Two-dimensional H at 8 bohr from a hard wall, in an electric field of 0.1, odd in x: a lower bound from the local energy, built term by term

An electron moves in the xz plane at distance r from a nucleus of charge 1 fixed at the origin. An electric field of 0.1 is parallel to z. A hard wall confines it to z ≥ −8. E is the lowest level that is odd in x. In atomic units
  H = −∇²/2 + V, with V = z/10 − 1/r.
A large variational calculation gives E ≈ −0.506295 (computed). The task is to prove a lower bound without a basis set.

The configurations are |z| ≤ r with z ≥ −8. The lowest state is unique and has no nodes beyond those that its symmetry forces, so it is χ times a function of r and z, where χ = x. As ∇²χ = 0, ∇²(χf) = χΔf, where Δf = ∇²f + 2∇χ·∇f/χ. Then
  |∇r|² = 1, |∇z|² = 1, ∇r·∇z = z/r, Δr = 3/r, Δz = 0.

The local energy of φ = χ exp(−S) is
  W = Hφ/φ = V + ΔS/2 − |∇S|²/2.
For any state ψ of this form, integration by parts gives ⟨ψ|H − W|ψ⟩ = ∫|∇ψ − ψ∇φ/φ|²/2 ≥ 0, so E ≥ inf W (Barta's inequality). Here S must be finite inside the region. It may have cusps, but no kink across a line, which would add a delta function to W. W is concave in the coefficients of S, so optimizing them is a convex problem with one constraint for each configuration, and only a few constraints are active. Adding a multiple of f to S changes W at the rate Δf/2 − ∇S·∇f. It can raise the best bound by at most its coefficient times the sum of these rates, weighted by the active constraints' Lagrange multipliers. Limits are for ε → 0⁺. Where W diverges, the constraint is that its leading coefficient is not negative, and the rates are those of that coefficient. The rates use the printed coefficients. Multipliers and optimized values are only computed. The multipliers add up to 1, apart from those where W diverges, and negligible ones are left out. “Proved” means that W ≥ the bound, with its denominators cleared, was verified rigorously for all configurations by Bernstein subdivision. Proved bounds are rounded down, and the gaps and their percentages come from the bounds and E as printed.

Start with S = αr + βz + γ ln(8 + z), for which
  W = (3α − 2)/(2r) − α²/2 + z/10 − γ/(2(8 + z)²) − (β + γ/(8 + z))²/2 − αz(β + γ/(8 + z))/r.
With γ = −0.9, β = 0.6 and α = 0.67, E ≥ −0.74 is proved, which leaves a gap of 0.23 to the computed E.
At the optimum, the active constraints are:
  (1) r = 1/ε + 5.5, z = −5.5 (far away, at 90° to +z): W → −α²/2 − β²/2 − 2βγ/5 − 2γ²/25 − 2γ/25 − 11/20, multiplier 0.84
  (2) r = 7.3, z = −7.3 (along −z): multiplier 0.16
  (3) r = ε, z = 0 (at the origin, at 90° to +z): εW → 3α/2 − 1, multiplier 0.5
Constraint (1) lies on r = 1/ε − z, where
  W → −α²/2 + z/10 − γ/(2(8 + z)²) − (β + γ/(8 + z))²/2.

Each new term comes from a scan of simple ones, with constants sized from the variational wave function. Every candidate in turn is added, with all the coefficients roughly optimized, and one is picked by how much of the gap it closes, with a penalty for a long Δf. The other candidates shown are sampled afterwards, favouring those that gain, but leaving out any that beat it or nearly tie. Pairs of the candidates shown are tried too, though some may be skipped. A pair is kept only if it looks clearly better than those tried that include the term picked and have no tiny coefficient. The search also tries dropping a term that it added earlier, or changing any constant in it. These tries are reported only when they are adopted.

Round 1. About 55 candidates are tried for a term δf, including these:
  f = 1/(5 + r − z), Δf = −3/(r(5 + r − z)²) + 4/(5 + r − z)³ − 4z/(r(5 + r − z)³).
  f = z³/(10 + r)², Δf = 6z/(10 + r)² − 18z³/(r(10 + r)³) + 6z³/(10 + r)⁴.
  f = r² − z², Δf = 6. It makes ε²W → −2δ² at r = 1/ε, z = 0, so δ = 0.
  f = z³/(20 + r)³, Δf = 6z/(20 + r)³ − 27z³/(r(20 + r)⁴) + 12z³/(20 + r)⁵.
With all the coefficients optimized again:
  f | rates at (1), (2), (3) | weighted sum | best δ | bound
  1/(5 + r − z) | 0, 0.0071, −0.06 | −0.029 | −9.3 | −0.574
  z³/(10 + r)² | 0, 0.53, 0 | 0.085 | 0.47 | −0.700
  z³/(20 + r)³ | 0, 0.0079, 0 | 0.0013 | 31 | −0.700
Keep 1/(5 + r − z), so that S = αr + βz + γ ln(8 + z) + δ/(5 + r − z).
With δ = −9, γ = −1, β = 0.72 and α = 0.33, E ≥ −0.577 is proved, which leaves a gap of 0.071.
At the optimum, the active constraints are:
  (1) r = 6, z = −6 (along −z): multiplier 0.697
  (2) r = 1/ε + 5.3, z = −5.3 (far away, at 90° to +z): W → −α²/2 − β²/2 − 10βγ/27 − 50γ²/729 − 50γ/729 − 53/100, multiplier 0.3
  (3) r = 0.2, z = −0.2 (along −z): multiplier 0.003
  (4) r = 8, z = ε − 8 (at the wall, along −z): ε²W → −γ²/2 − γ/2, multiplier 0.19
Constraint (1) lies on r = −z, where
  W = (2 − 3α)/(2z) + z/10 + 3δ/(2z(5 − 2z)²) + 4δ/(5 − 2z)³ − γ/(2(8 + z)²) − (α − β − 2δ/(5 − 2z)² − γ/(8 + z))²/2.

Round 2. About 55 candidates are tried for a term ηf, including these:
  f = ln(30 + r² − z²), Δf = 6/(30 + r² − z²) − 4r²/(30 + r² − z²)² + 4z²/(30 + r² − z²)².
  f = rz, Δf = 5z/r. It makes ε²W → −η²/2 at r = 1/ε, z = 0, so η = 0.
  f = ln(11 + z), Δf = −1/(11 + z)².
  f = 1/(10 + r + z), Δf = −3/(r(10 + r + z)²) + 4/(10 + r + z)³ + 4z/(r(10 + r + z)³).
  f = z²/(20 + r²), Δf = 2/(20 + r²) − 16z²/(20 + r²)² + 8r²z²/(20 + r²)³.
  f = z/(20 + r)², Δf = 6z/(20 + r)⁴ − 10z/(r(20 + r)³).
With all the coefficients optimized again:
  f | rates at (1), (2), (3), (4) | weighted sum | best η | bound
  ln(30 + r² − z²) | 0.1, 0, 0.1, 0 | 0.07 | 0.059 | −0.571
  ln(11 + z) | 0.014, −0.077, 0.029, 0 | −0.013 | −3.4 | −0.535
  1/(10 + r + z) | −0.0025, 0, −0.075, 0 | −0.0020 | −2.3 | −0.570
  z²/(20 + r²) | −0.058, 0, 0.042, 0 | −0.040 | −0.12 | −0.570
  z/(20 + r)² | 0.00038, 0, 0.0015, 0 | 0.00027 | 460 | −0.561
Keep ln(11 + z), so that S = αr + βz + γ ln(8 + z) + δ/(5 + r − z) + η ln(11 + z).
With η = −3.4, δ = −13, γ = −0.96, β = 1.313 and α = 0.23, E ≥ −0.536 is proved, which leaves a gap of 0.030.
At the optimum, the active constraints are:
  (1) r = 5.8, z = −5.8 (along −z): multiplier 0.66
  (2) r = 70, z = −4 (at 93° to +z): multiplier 0.26
  (3) r = 7.5, z = −7.5 (along −z): multiplier 0.05
  (4) r = 0.9, z = 0 (at 90° to +z): multiplier 0.03
Constraint (4) lies on z = 0, where
  W = (3α − 2)/(2r) − γ/128 − η/242 − 3δ/(2r(5 + r)²) + 2δ/(5 + r)³ − (α − δ/(5 + r)²)²/2 − (β + γ/8 + η/11 + δ/(5 + r)²)²/2.

Round 3. About 45 candidates are tried for a term ζf, including these:
  f = z²/(200 + r²), Δf = 2/(200 + r²) − 16z²/(200 + r²)² + 8r²z²/(200 + r²)³.
  f = 1/(10 + r − z), Δf = −3/(r(10 + r − z)²) + 4/(10 + r − z)³ − 4z/(r(10 + r − z)³).
  f = r², Δf = 8. It makes ε²W → −2ζ² at r = 1/ε, z = 0, so ζ = 0.
  f = z²/(3 + r), Δf = 2/(3 + r) − 7z²/(r(3 + r)²) + 2z²/(3 + r)³.
  f = ln(50 + r²), Δf = 8/(50 + r²) − 4r²/(50 + r²)².
  f = z²/r, Δf = 2/r − 5z²/r³.
  f = z²/(10 + r)², Δf = 2/(10 + r)² − 14z²/(r(10 + r)³) + 6z²/(10 + r)⁴.
With all the coefficients optimized again:
  f | rates at (1), (2), (3), (4) | weighted sum | best ζ | bound
  z²/(200 + r²) | −0.0046, 0.0011, −0.088, 0.0050 | −0.007 | −3.8 | −0.5267
  1/(10 + r − z) | 0.00028, −0.000052, 0.0059, −0.012 | 0.00011 | 130 | −0.5245
  z²/(3 + r) | −0.19, 0.077, −1.8, 0.26 | −0.19 | −0.078 | −0.5279
  ln(50 + r²) | 0.024, −0.0052, −0.24, 0.057 | 0.0042 | 0.14 | −0.5345
  z²/r | −0.36, 0.080, −2.1, 1.1 | −0.29 | −0.038 | −0.5287
  z²/(10 + r)² | −0.0077, 0.00088, −0.057, 0.0084 | −0.0075 | −2.1 | −0.5274
Keep 1/(10 + r − z), so that S = αr + βz + γ ln(8 + z) + δ/(5 + r − z) + η ln(11 + z) + ζ/(10 + r − z).
With ζ = 130, η = −3, δ = −56.4, γ = −0.96, β = 1.14 and α = 0.367, E ≥ −0.5254 is proved, which leaves a gap of 0.019.
At the optimum, the active constraints are:
  (1) r = 5.3, z = −5.3 (along −z): multiplier 0.56
  (2) r = 1/ε + 4.7, z = −4.7 (far away, at 90° to +z): multiplier 0.28
  (3) r = 7.3, z = −7.3 (along −z): multiplier 0.11
  (4) r = 1.5, z = −1 (at 132° to +z): multiplier 0.05

Round 4. About 45 candidates are tried for a term κf, including these:
  f = ln(10 + r² − z²), Δf = 6/(10 + r² − z²) − 4r²/(10 + r² − z²)² + 4z²/(10 + r² − z²)².
  f = 1/(10 + r + z).
  f = z²/r.
  f = z/(20 + r)².
With all the coefficients optimized again:
  f | rates at (1), (2), (3), (4) | weighted sum | best κ | bound
  ln(10 + r² − z²) | 0.3, 0, 0.3, 0.17 | 0.21 | 0.12 | −0.5183
  1/(10 + r + z) | −0.0028, 0, −0.0021, −0.0053 | −0.0021 | −4.5 | −0.5197
  z²/r | −0.24, 0, −1.5, 0.24 | −0.29 | −0.023 | −0.5210
  z/(20 + r)² | 0.00023, 0, 0.0010, −0.000091 | 0.00023 | 41 | −0.5197
Keep ln(10 + r² − z²), so that S = αr + βz + γ ln(8 + z) + δ/(5 + r − z) + η ln(11 + z) + ζ/(10 + r − z) + κ ln(10 + r² − z²).
With κ = 0.1, ζ = 150, η = −3, δ = −63.3, γ = −0.93, β = 1.088 and α = 0.382, E ≥ −0.5186 is proved, which leaves a gap of 0.012.

In all, S = 0.382r + 1.088z − 0.93 ln(8 + z) − 63.3/(5 + r − z) − 3 ln(11 + z) + 150/(10 + r − z) + 0.1 ln(10 + r² − z²)
gives E ≥ −0.5186. The gap is 5.3% of the first one. Optimized, all the terms give −0.5183, and leaving out one that was added earlier would give:
  without 1/(5 + r − z): −0.531
  without ln(11 + z): −0.564
  without 1/(10 + r − z): −0.5255